Closed-form bounds for a benzenoid C₂₈H₁₆ hydrocarbon of seven rings in the Hubbard model

The molecule is C₂₈H₁₆, with the SMILES c1cc2cccc3c2c(c1)cc1ccc2cc4cccc5cccc(c54)c2c13. Its 28 carbons, numbered in that order, have one π orbital each, and the 34 bonds are 1–2–…–10, 11–12–…–26, 27–28, 1–10, 3–8, 7–28, 9–11, 12–28, 15–27, 17–26, 21–26 and 25–27. The Hamiltonian is H = −t Σ hᵢⱼ + U Σ nᵢ↑nᵢ↓, where hᵢⱼ = Σσ (c†ᵢσ cⱼσ + h.c.) hops along a bond. Here t = 1 and U = 2, so energies are in units of t.

We bracket E₀, the lowest energy of this finite lattice model with 28 π electrons, from the bond graph and its spectrum. Working figures are rounded, while bounds come from interval arithmetic.

Bounds are rounded outwards (lower ones down, upper ones up), and working figures to the nearest. Gaps and percentages come from the printed bounds, and a percentage after “at least” is rounded down.

The graph is bipartite, with the 14 atoms 1, 3, 5, 7, 9, 12, 14, 16, 18, 20, 22, 24, 26 and 27 on one sublattice and 14 on the other, so by Lieb's theorem the ground state has spin 0. Its adjacency matrix A has no zero eigenvalues, and the eigenvalues are ±x, where y = x² solves y¹⁴ − 34y¹³ + 509y¹² − … + 81 = 0. So x = 2.6096, 2.4252, 2.1002, 1.7798, 1.7609, 1.6612, 1.4187, 1.1702, 1.1213, 1 (twice), 0.8861, 0.6560 and 0.1202. Dropping the repulsion gives E₀ ≥ −2Σx ≥ −39.419.

At half filling the repulsion equals Σ(nᵢ − 1)². Shared equally among each atom's bonds, it leaves 34 dimers, whose lowest states are singlets at w/2 − √(w²/4 + 4), with w the mean of 2/degree over the two ends.

degrees | bonds | w | energy ≥
2 and 2 | 9 | 1 | −1.5616
2 and 3 | 14 | 5/6 | −1.6263
3 and 3 | 11 | 2/3 | −1.6943

These add up to −55.4599, worse than dropping the repulsion. Give each atom all of its repulsion and half of each hop. Its d neighbours act as one orbital with hopping √d/2, so that star's lowest energy is 0.5 − √(0.25 + d). With 16 of degree 2 and 12 of degree 3, E₀ ≥ −16×1.0000 − 12×1.3028 = −31.6336.

Langer and Mattis's bound splits H − 14 by spin, into two copies of Tσ + 0.5Σsᵢ(nᵢσ − ½), where Tσ is one spin's hopping and sᵢ = 2nᵢ,−σ − 1 = ±1 is conserved. With s the diagonal matrix of those signs, each is at least −½tr√(A² + 0.25 − 0.5(As + sA)). Changing sign on one sublattice reverses only the last term, so by concavity it can be dropped:
E₀ ≥ 14 − tr√(A² + 0.25) ≈ 14 − 2(2.6571 + 2.4762 + 2.1589 + 1.8487 + 1.8305 + 1.7348 + 1.5042 + 1.2725 + 1.2277 + 2×1.1180 + 1.0174 + 0.8248 + 0.5142) = −28.6060, and the certified bound is E₀ ≥ −28.607.

For upper bounds, let the two spins fill the negative levels of −A with opposite staggered potentials ±Δ. At Δ = 0.2, with ω = √(x² + Δ²), each eigenvalue ±x contributes −x²/ω to the hopping energy and Δ/ω to the total staggered moment.

x | eigenvalues | ω | x²/ω | Δ/ω
2.6096 | 2 | 2.617 | 2.602 | 0.076
2.4252 | 2 | 2.433 | 2.417 | 0.082
2.1002 | 2 | 2.110 | 2.090 | 0.095
1.7798 | 2 | 1.791 | 1.769 | 0.112
1.7609 | 2 | 1.772 | 1.750 | 0.113
1.6612 | 2 | 1.673 | 1.649 | 0.120
1.4187 | 2 | 1.433 | 1.405 | 0.140
1.1702 | 2 | 1.187 | 1.154 | 0.168
1.1213 | 2 | 1.139 | 1.104 | 0.176
1.0000 | 4 | 1.020 | 0.980 | 0.196
0.8861 | 2 | 0.908 | 0.865 | 0.220
0.6560 | 2 | 0.686 | 0.627 | 0.292
0.1202 | 2 | 0.233 | 0.062 | 0.858

The hopping energy is −38.908, and the moment per atom is m = 0.2031. Each atom's double occupancy is (1 − mᵢ²)/4, and uneven moments only lower the total, so this spin-density wave's repulsion is at most 14(1 − m²) ≈ 13.423, and E₀ ≤ −25.485. A self-consistent unrestricted determinant reaches −25.547, with |n↑ − n↓| = 0.39 (11, 16), 0.31 (2, 10, 18, 20), 0.26 (4, 22), 0.25 (6, 24), 0.22 (13, 14), 0.19 (1, 19, 27, 28), 0.17 (5, 23), 0.16 (12, 15), 0.15 (9, 17), 0.14 (7, 25), 0.13 (3, 21) and 0.11 (8, 26) on the atoms in brackets.

The free determinant Φ can also be mixed with Σ(nᵢ↑ − ½)(nᵢ↓ − ½)Φ. Φ's bond orders pᵢⱼ = (sign A)ᵢⱼ are 0.686 (1–2), 0.653 (1–10), 0.549 (2–3), 0.553 (3–4), 0.528 (3–8), 0.694 (4–5), 0.644 (5–6), 0.612 (6–7), 0.540 (7–8), 0.449 (7–28), 0.508 (8–9), 0.584 (9–10), 0.537 (9–11), 0.643 (11–12), 0.488 (12–13), 0.491 (12–28), 0.788 (13–14) and 0.603 (27–28) up to symmetry. Before rounding, they have Σp⁴ = 4.386 over all pairs and Σp³ = 7.004 over bonds. By Wick's theorem the new state has norm² v = (28 + 2×4.386)/16 = 2.298, and lies (39.419 + 2×7.004)/(4v) = 5.812 above Φ. This two-state mixture has about −25.419 + 2.906 − √(2.906² + 4v), and gives E₀ ≤ −26.712.

With the two-state mixture, −28.607 ≤ E₀ ≤ −26.712, a gap of 7.1% of that state's binding energy from separate atoms. A matrix-product state of bond dimension 200 reaches −27.154, so at least 23% of that gap is on the upper side. The ground state is also a trial state at any other U′, with energy E₀ + (U′ − 2)D, where D = Σ⟨nᵢ↑nᵢ↓⟩. Langer and Mattis's bound is −36.183 at U′ = 0.5 and −21.790 at U′ = 4, so (−21.790 + 27.154)/2 ≤ D ≤ (−27.154 + 36.183)/1.5. The mean double occupancy D/28 therefore lies between 0.095 and 0.215.